Bounds from closed walks for the Hubbard model on a chain with four-rings and five sites per cell at n = 1

Spin-½ electrons move on an infinite one-dimensional lattice with sites A, B, C, D and E in each cell. Each cell's bonds, with the far end's cell offset in brackets, are of two types:
  α: A–D, A–E, B–D, B–E, with t = 1
  β: C–E, C–D(1), with t = 2
Coordination numbers are 2 for A, B and C, and 3 for D and E.

  H = −Σ_bonds t T_ij + Σ_sites U d_i,

with T_ij = Σ_σ (c†_iσ c_jσ + h.c.), n_i = n_i↑ + n_i↓ and d_i = n_i↑ n_i↓. Here U = 10. There is n = 1 electron per site, and e is the ground-state energy per site. What do closed walks prove about e and ⟨d⟩?

Bounds are rounded outwards (lower ones down, upper ones up). Gaps come from the printed bounds, as does the percentage after “at least”, which is rounded down.

The Langer–Mattis bound. The lattice is bipartite, with A, B and C on one side and D and E on the other, so averaging over particle–hole conjugation makes every ⟨n_iσ⟩ = ½. Then b_iσ = (2n_i,−σ − 1)c_iσ has {b, b†} = 1 and ⟨{c, b†}⟩ = 0, so c and b obey Pauli's principle as two orbitals would. Since d = (c†b + b†c)/4 + n_σ/2, H is quadratic in them apart from U/4 per site, and a level ε of the hopping matrix gives the block [[ε, 1.25], [1.25, 0]] for each spin. Filling the negative levels gives
  e ≥ 2.5 − avg √(ε² + 6.25),
where avg is the mean over that matrix's spectrum. The Fermi sea in a staggered magnetic field ±Δ has ⟨d_i⟩ = ¼ − m_i², m_i being its staggered shift of ⟨n_i↑⟩. With |U|m² ≥ 2Δm − Δ²/|U|,
  e ≤ 2.5 + Δ²/10 − avg √(ε² + Δ²).

At wave number k the levels solve ε⁵ − 12ε³ + (16 − 16 cos k)ε = 0. Let w count the walks of j steps to each site, weighted by the product of their t. Then Σw², averaged over the start, is M_2j = avg ε^2j.
  From A (and likewise B), by j:
    1: 1 on D, E. Σw² = 2.
    2: 2 on C(−1), A, B, C. Σw² = 16.
    3: 8 on D, E; 4 on E(−1), D(1). Σw² = 160.
    4: 24 on C(−1), C; 16 on A, B; 4 on A(−1), B(−1), A(1), B(1). Σw² = 1728.
    5: 80 on D, E; 56 on E(−1), D(1); 8 on D(−1), E(1). Σw² = 19200.
    6: 272 on C(−1), C; 160 on A, B; 64 on A(−1), B(−1), A(1), B(1); 16 on C(−2), C(1). Σw² = 216064.
  From C, by j:
    1: 2 on E, D(1). Σw² = 8.
    2: 8 on C; 2 on A, B, A(1), B(1). Σw² = 80.
    3: 20 on E, D(1); 4 on D, E(1). Σw² = 832.
    4: 80 on C; 24 on A, B, A(1), B(1); 8 on C(−1), C(1). Σw² = 8832.
    5: 208 on E, D(1); 64 on D, E(1); 16 on E(−1), D(2). Σw² = 95232.
    6: 832 on C; 272 on A, B, A(1), B(1); 160 on C(−1), C(1); 16 on A(−1), B(−1), A(2), B(2). Σw² = 1040384.
  From D (and likewise E), by j:
    1: 2 on C(−1); 1 on A, B. Σw² = 6.
    2: 6 on D; 4 on E(−1); 2 on E. Σw² = 56.
    3: 20 on C(−1); 8 on A, B; 4 on A(−1), B(−1), C. Σw² = 576.
    4: 56 on D; 48 on E(−1); 24 on E; 8 on D(−1), D(1). Σw² = 6144.
    5: 208 on C(−1); 80 on A, B; 64 on C; 56 on A(−1), B(−1); 16 on C(−2); 8 on A(1), B(1). Σw² = 66816.
    6: 576 on D; 528 on E(−1); 288 on E; 144 on D(−1), D(1); 32 on E(−2); 16 on E(1). Σw² = 736256.
So M_2 = (2 × 2 + 8 + 2 × 6)/5 = 4.8, M_4 = (2 × 16 + 80 + 2 × 56)/5 = 44.8, M_6 = (2 × 160 + 832 + 2 × 576)/5 = 460.8, M_8 = (2 × 1728 + 8832 + 2 × 6144)/5 = 4915.2, M_10 = 53452.8 and M_12 = 589004.8.

In x = ε², the square root has negative even derivatives and positive odd ones. So Gauss's quadrature overestimates its mean, and Radau's, with an extra node at x = 0, underestimates it.
  One Gauss node, at M_2: e ≥ 2.5 − √(4.8 + 6.25) ≥ −0.8242.
  One Radau node, at M_4/M_2 = 28/3 with weight M_2²/M_4 = 18/35, and Δ = 4.6: 2.5 + 2.116 − (17/35) × 4.6 − (18/35)√(28/3 + 21.16) gives e ≤ −0.4582.
More nodes are zeros of the orthogonal polynomials P_(j+1) = εP_j − a_j P_(j−1), with a_j = 4.8, 68/15, 100/51, 264/85, 153/55, 455/99. Each sum is of weight × square root, and its bound is certified from unrounded values.
  Gauss, to M_6: 17x² − 192x + 160 = 0 at 0.90601 and 10.38810; 0.58933 × 2.67507 + 0.41067 × 4.07898 ≈ 3.25161, so e ≥ −0.7517.
  Radau, to M_8, Δ = 4.6: 5x² − 72x + 192 = 0 at 3.53394 and 10.86606; 0.36667 × 4.60000 + 0.28393 × 4.96930 + 0.34940 × 5.65916 ≈ 5.07493, so e ≤ −0.4589.
  Gauss, to M_10: 11x³ − 189x² + 768x − 288 = 0 at 0.41669, 5.65583 and 11.10930; 0.48482 × 2.58199 + 0.20635 × 3.45048 + 0.30883 × 4.16645 ≈ 3.25053, so e ≥ −0.7506.
  Radau, to M_12, Δ = 4.6: 9x³ − 196x² + 1224x − 1824 = 0 at 2.16780, 8.17762 and 11.43236; 0.31930 × 4.60000 + 0.25702 × 4.82989 + 0.18460 × 5.41642 + 0.23908 × 5.70897 ≈ 5.07493, so e ≤ −0.4589.
Walks of 16, 24 or 32 steps give −0.7505 ≤ e ≤ −0.4589, in <0.1 s. By Radau's rule the lower formula is at most −0.7504.

Anderson's bound instead spreads one cell of H − μN over equivalent terms of an operator h on the sites C0 A1 B1 C1 D1 E1, numbered from 1, and takes its lowest level over all particle numbers. Sites are named by position, so B1 is site B of cell 1. The best weights, at μ = 5, round to
  h = −4(T_25 + T_26 + T_35 + T_36)/4 − 4(T_15 + T_46)/2 + 20(d_2 + d_3)/2 + 10(d_1 + d_4)/2 + 20(d_5 + d_6)/2 − 10(n_2 + n_3)/2 − 5(n_1 + n_4)/2 − 10(n_5 + n_6)/2.
With 0, 1, 2, … electrons the lowest levels are about 0.00, −7.44, −14.16, −19.17, −23.54, −26.59, −28.961, −26.59, −23.54, −19.17, −14.16, −7.44, 0.00. The proved minimum gives e ≥ [−28.9615 + 5 × 5]/5 = −0.7923.
Below, U varies, and the best bounds' gap is relative to |upper bound|.
U | Langer–Mattis | cluster | upper bound | gap
2.5 | −1.3516 | −1.5087 | −1.1952 | 13%
5 | −1.0839 | −1.1902 | −0.8140 | 33%
10 | −0.7505 | −0.7923 | −0.4589 | 64%
20 | −0.4426 | −0.4494 | −0.2372 | 87%
40 | −0.2347 | −0.2340 | −0.1196 | 96%
The cluster is better at U = 40. At large U the two formulas tend to −9.6/|U| and −4.8/|U|.

At U = 10, a matrix-product state of bond dimension 100 improves the upper bound to −0.5797, so at least 41% of the gap between the two 32-step bounds lies on the upper side. Thus −0.7505 ≤ e ≤ −0.5797. The lower bound comes from walks of 32 steps, by a separate certificate that is not shown. Since e is concave in U with slope ⟨d⟩, the chord to U = 20 gives ⟨d⟩ ≥ (−0.4426 + 0.5797)/10 ≥ 0.013, and that to U = 5 gives ⟨d⟩ ≤ (−0.5797 + 1.0839)/5 ≤ 0.101. Uncertified, the lower formula's slope is 0.049, and the best trial state has 0.047.